Consistent marginals for the spin-(½, 1) Ising two-leg ladder with a field along z

Each cell n ∈ ℤ has spins aₙ and bₙ of lengths ½ and 1 (ħ = 1), and

H = Σₙ [aˣₙaˣₙ₊₁ + bˣₙbˣₙ₊₁ − 0.5 aˣₙbˣₙ − aᶻₙ − bᶻₙ].

Bound the ground-state energy per cell, e, by requiring a cluster's density matrix to look translation invariant.

Gaps and percentages come from the printed, rounded numbers, unless stated otherwise.

On the consecutive sites b₁, a₂, b₂, a₃, b₃ (written b₁…b₃), sharing each term equally among its copies gives

K = aˣ₂aˣ₃ + (1/2) (bˣ₁bˣ₂ + bˣ₂bˣ₃) − (1/4) (aˣ₂bˣ₂ + aˣ₃bˣ₃) − (1/2) (aᶻ₂ + aᶻ₃) − (1/3) (bᶻ₁ + bᶻ₂ + bᶻ₃),

whose translates add up to H. The sectors of K begin at −1.93191 for even parity of the number of steps down from all spins up and −1.914 for odd. So e ≥ −1.9320 (bounds are verified and rounded outwards). Averaged over translations, the true state has the same reduced density matrix (marginal) on b₁a₂b₂ and b₂a₃b₃, and minimizing ⟨K⟩ under that condition raises the bound to −1.9119. To see what matters, each row below requires one more operator to have the same mean on all its copies in the cluster. Each was picked for its gain and simplicity, from up to 13 tried at that step. Any last rows that gained almost nothing are left out.

operator | copies' means in the previous optimal density matrix | e ≥ | part of the full gain so far | lost if only this row is dropped (from unrounded values)
bᶻₙ | 0.63, 0.42, 0.57 | −1.9139 | 90% | 12%
(bˣₙ)² | 0.870, 0.861, 0.868 | −1.9133 | 93% | 4%
bˣₙbˣₙ₊₁ | −0.749, −0.745 | −1.9130 | 95% | 0.9%
(bᶻₙ)² | 0.643, 0.651, 0.648 | −1.9127 | 96% | 2%
aʸₙbʸₙ | −0.017, −0.026 | −1.9125 | 97% | 0.9%

The multipliers of these conditions add terms that cancel between translates. Rounded, they give the certificate

K′ = aˣ₂aˣ₃ + 0.39 bˣ₁bˣ₂ + 0.61 bˣ₂bˣ₃ − 0.25 aˣ₂bˣ₂ − 0.25 aˣ₃bˣ₃ − 0.5 aᶻ₂ − 0.5 aᶻ₃ − 0.73 bᶻ₂ − 0.27 bᶻ₃ + 0.26 (bˣ₁)² − 0.34 (bˣ₂)² + 0.08 (bˣ₃)² − 0.06 (bᶻ₁)² + 0.08 (bᶻ₂)² − 0.02 (bᶻ₃)² + 0.04 aʸ₂bʸ₂ − 0.04 aʸ₃bʸ₃.

The sectors of K′ begin at −1.91303 for even parity and −1.907 for odd. So e ≥ −1.9131. The last row's −1.9125 uses the multipliers before rounding, and the full −1.9119 uses all the conditions, in separate certificates.

Matrix-product states of bond dimension χ give e ≤ −1.8920 (χ = 2) and −1.8954 (χ = 4 to 32). The best product state found has −1.88666, so the correlation energy is about 0.00874. The table's three lower bounds impose no condition, equal means for the terms of H, and equal marginals. The gap from the third to −1.8954 is given relative to the correlation energy.

best cluster tried of each length | states | no condition | terms of H | marginals | gap | time
a₁…b₂ | 36 | −1.938 | −1.938 | −1.938 | 487% | 0.02 s
b₁…b₃ | 108 | −1.9320 | −1.9135 | −1.9119 | 189% | 0.04 s
a₁…b₃ | 216 | −1.92401 | −1.90431 | −1.9028 | 85% | 0.2 s
a₁…a₄ | 432 | −1.932 | −1.9021 | −1.9000 | 53% | 2 s

Hence −1.9000 ≤ e ≤ −1.8954. The lower bound comes from the marginals on a₁…a₄, by a separate certificate that is not printed. On a₁…a₄, operators outside H close 31% of the gap left at −1.9021.

uncertified mean | optimum on 5 spins | on 7 | trial state
aˣₙaˣₙ₊₁ | −0.151 | −0.142 | −0.147
bˣₙbˣₙ₊₁ | −0.750 | −0.765 | −0.783
aˣₙbˣₙ | 0.286 | 0.312 | 0.328
aᶻₙ | 0.354 | 0.342 | 0.332
bᶻₙ | 0.514 | 0.494 | 0.469
(bˣₙ)² | 0.868 | 0.877 | 0.889
(bᶻₙ)² | 0.647 | 0.632 | 0.613
aʸₙbʸₙ | −0.014 | −0.013 | −0.012

The optimum has entropy under 0.01 bits on b₁…b₃ but 1.11 on b₁a₂b₂, a drop that no translation-invariant state can have. On a₁…a₄ the drop is 1.0 bits.

With coefficient g on O = aᶻₙ + bᶻₙ, equal marginals within a₁…b₃ and freshly optimized trial states with χ ≤ 16 give:

g | e ≥ | e ≤ | product state | gap | ⟨O⟩ at the optimum | in the trial state
−0.25 | −1.524337 | −1.524336 | −1.524298 | too little correlation energy | 0.195 | 0.195
−0.5 | −1.597762 | −1.597697 | −1.597099 | 11% | 0.393 | 0.393
−1 | −1.9028 | −1.8954 | −1.88666 | 85% | 0.847 | 0.801
−1.5 | −2.444 | −2.406 | −2.361 | 84% | 1.268 | 1.286
−2 | −3.121 | −3.098 | −3.004 | 24% | 1.409 | 1.434